A sum of squares for three coupled anharmonic coordinates

(a) A particle in three dimensions has H = −∇² + V with V = x⁴/4 + 4x²y² + x²z² + y⁴/2 + y²/4 − yz + z² (ħ²/2m = 1). E₀ is its lowest energy. Enclose E₀ between a sum of squares and a Gaussian.
(b) As in (a), with V = x⁴/4 + 4x²y² + x²z² + y⁴/2 + y²/2 − yz + z².
(c) As in (a), with V = x⁴/4 + 4x²y² + x²z² + y⁴/2 + 9y² − yz + z².

Bounds are rounded outwards (lower ones down, upper ones up). Gaps and percentages come from the rounded numbers as printed.

(a) For any real vector field W, H = ΣAᵢ†Aᵢ + U with Aᵢ = ∂ᵢ + Wᵢ and U = V + div W − |W|². So E₀ ≥ min U.

W = (2x/3, 2y/3, 2z/3) has div W = 2 and |W|² = 4x²/9 + 4y²/9 + 4z²/9, so
  U = x⁴/4 + 4x²y² + x²z² + y⁴/2 − 4x²/9 − 7y²/36 − yz + 5z²/9 + 2
    = (1/4)(x² + y² − 8/9)² + (1/4)(y² − 1/2)² + 7x²y²/2 + x²z² + (1/2)(y − z)² + z²/18 + 2255/1296
and E₀ ≥ 2255/1296 > 1.73.

W = (5x/6, 13y/12 − z/4, 11z/12 − y/4) has div W = 17/6 and |W|² = 25x²/36 + 89y²/72 − yz + 65z²/72, so
  U = x⁴/4 + 4x²y² + x²z² + y⁴/2 − 25x²/36 − 71y²/72 + 7z²/72 + 17/6
    = (1/4)(x² + 4y²/3 − 25/18)² + (1/18)(y² − 13/24)² + 10x²y²/3 + x²z² + 7z²/72 + 8069/3456
and E₀ ≥ 8069/3456 > 2.33.

Upper bound. Let ψ² be Gaussian with covariance C = [[α, 0, 0], [0, β, κ], [0, κ, δ]] and mean 0, so that its kinetic energy is tr C⁻¹/4. Here ⟨V⟩ = 3α²/4 + 4αβ + αδ + 3β²/2 + β/4 − κ + δ. With α = 1/3, β = 1/3, δ = 1/2 and κ = 0, E₀ ≤ (3/4 + 3/4 + 1/2) + (1/12 + 4/9 + 1/6 + 1/6 + 1/12 + 1/2) = 31/9 < 3.45.

So 2.33 ≤ E₀ ≤ 3.45, a gap of 33% of the zero-point energy. Numerically (uncertified) E₀ ≈ 3.347. On the same scale the lower bounds 1.73 and 2.33 miss it by 48% and 30%, and the upper by 3.1%.

(b) W = (3x/4, 3y/4, 3z/4) has div W = 9/4 and |W|² = 9x²/16 + 9y²/16 + 9z²/16, so
  U = x⁴/4 + 4x²y² + x²z² + y⁴/2 − 9x²/16 − y²/16 − yz + 7z²/16 + 9/4
    = (1/4)(x² + 4y²/3 − 9/8)² + (1/18)(y² + 3/16)² + 10x²y²/3 + x²z² + (2/3)(y − 3z/4)² + z²/16 + 989/512
and E₀ ≥ 989/512 > 1.93.

W = (3x/4, 9y/8 − z/4, 15z/16 − y/4) has div W = 45/16 and |W|² = 9x²/16 + 85y²/64 − 33yz/32 + 241z²/256, so
  U = x⁴/4 + 4x²y² + x²z² + y⁴/2 − 9x²/16 − 53y²/64 + yz/32 + 15z²/256 + 45/16
    = (1/4)(x² + y² − 233/200)² + (1/4)(y² − 401/800)² + 7x²y²/2 + x²z² + x²/50 + (1/200)(y + 25z/8)² + 5z²/512 + 246823/102400
and E₀ ≥ 246823/102400 > 2.41.

Upper bound. Here ⟨V⟩ = 3α²/4 + 4αβ + αδ + 3β²/2 + β/2 − κ + δ. With α = 1/3, β = 1/3, δ = 1/2 and κ = 0, E₀ ≤ (3/4 + 3/4 + 1/2) + (1/12 + 4/9 + 1/6 + 1/6 + 1/6 + 1/2) = 127/36 < 3.53.

So 2.41 ≤ E₀ ≤ 3.53, a gap of 33% of the zero-point energy. Numerically (uncertified) E₀ ≈ 3.429. On the same scale the lower bounds 1.93 and 2.41 miss it by 44% and 30%, and the upper by 2.9%.

(c) W = (2x/3, 2y/3, 2z/3) has div W = 2 and |W|² = 4x²/9 + 4y²/9 + 4z²/9, so
  U = x⁴/4 + 4x²y² + x²z² + y⁴/2 − 4x²/9 + 77y²/9 − yz + 5z²/9 + 2
    = (1/4)(x² − 8/9)² + (1/2)(y² − 4/9)² + 4x²y² + x²z² + 9(y − z/18)² + 19z²/36 + 46/27
and E₀ ≥ 46/27 > 1.703.

W = (3x/4, 3y, 3z/4) has div W = 9/2 and |W|² = 9x²/16 + 9y² + 9z²/16, so
  U = x⁴/4 + 4x²y² + x²z² + y⁴/2 − 9x²/16 − yz + 7z²/16 + 9/2
    = (1/4)(x² + 4y²/3 − 9/8)² + (1/18)(y² + 3/4)² + 10x²y²/3 + x²z² + (2/3)(y − 3z/4)² + z²/16 + 1063/256
and E₀ ≥ 1063/256 > 4.152.

W = (7x/10, 31y/10 − z/8, 19z/20 − y/8) has div W = 19/4 and |W|² = 49x²/100 + 15401y²/1600 − 81yz/80 + 1469z²/1600, so
  U = x⁴/4 + 4x²y² + x²z² + y⁴/2 − 49x²/100 − 1001y²/1600 + yz/80 + 131z²/1600 + 19/4
    = (1/4)(x² + y² − 49/50)² + (1/4)(y² − 337/800)² + 7x²y²/2 + x²z² + (3/40)(y + z/12)² + 781z²/9600 + 457271/102400
and E₀ ≥ 457271/102400 > 4.465.

Upper bound. Here ⟨V⟩ = 3α²/4 + 4αβ + αδ + 3β²/2 + 9β − κ + δ. With α = 2/5, β = 3/20, δ = 2/5 and κ = 2/125, E₀ ≤ (5/8 + 3125/1867 + 9375/14936) + (3/25 + 6/25 + 4/25 + 27/800 + 27/20 − 2/125 + 2/5) < 5.215.

So 4.465 ≤ E₀ ≤ 5.215, a gap of 14% of the zero-point energy. Numerically (uncertified) E₀ ≈ 5.1887. On the same scale the lower bounds 1.703, 4.152 and 4.465 miss it by 67%, 20% and 14%, and the upper by 0.51%.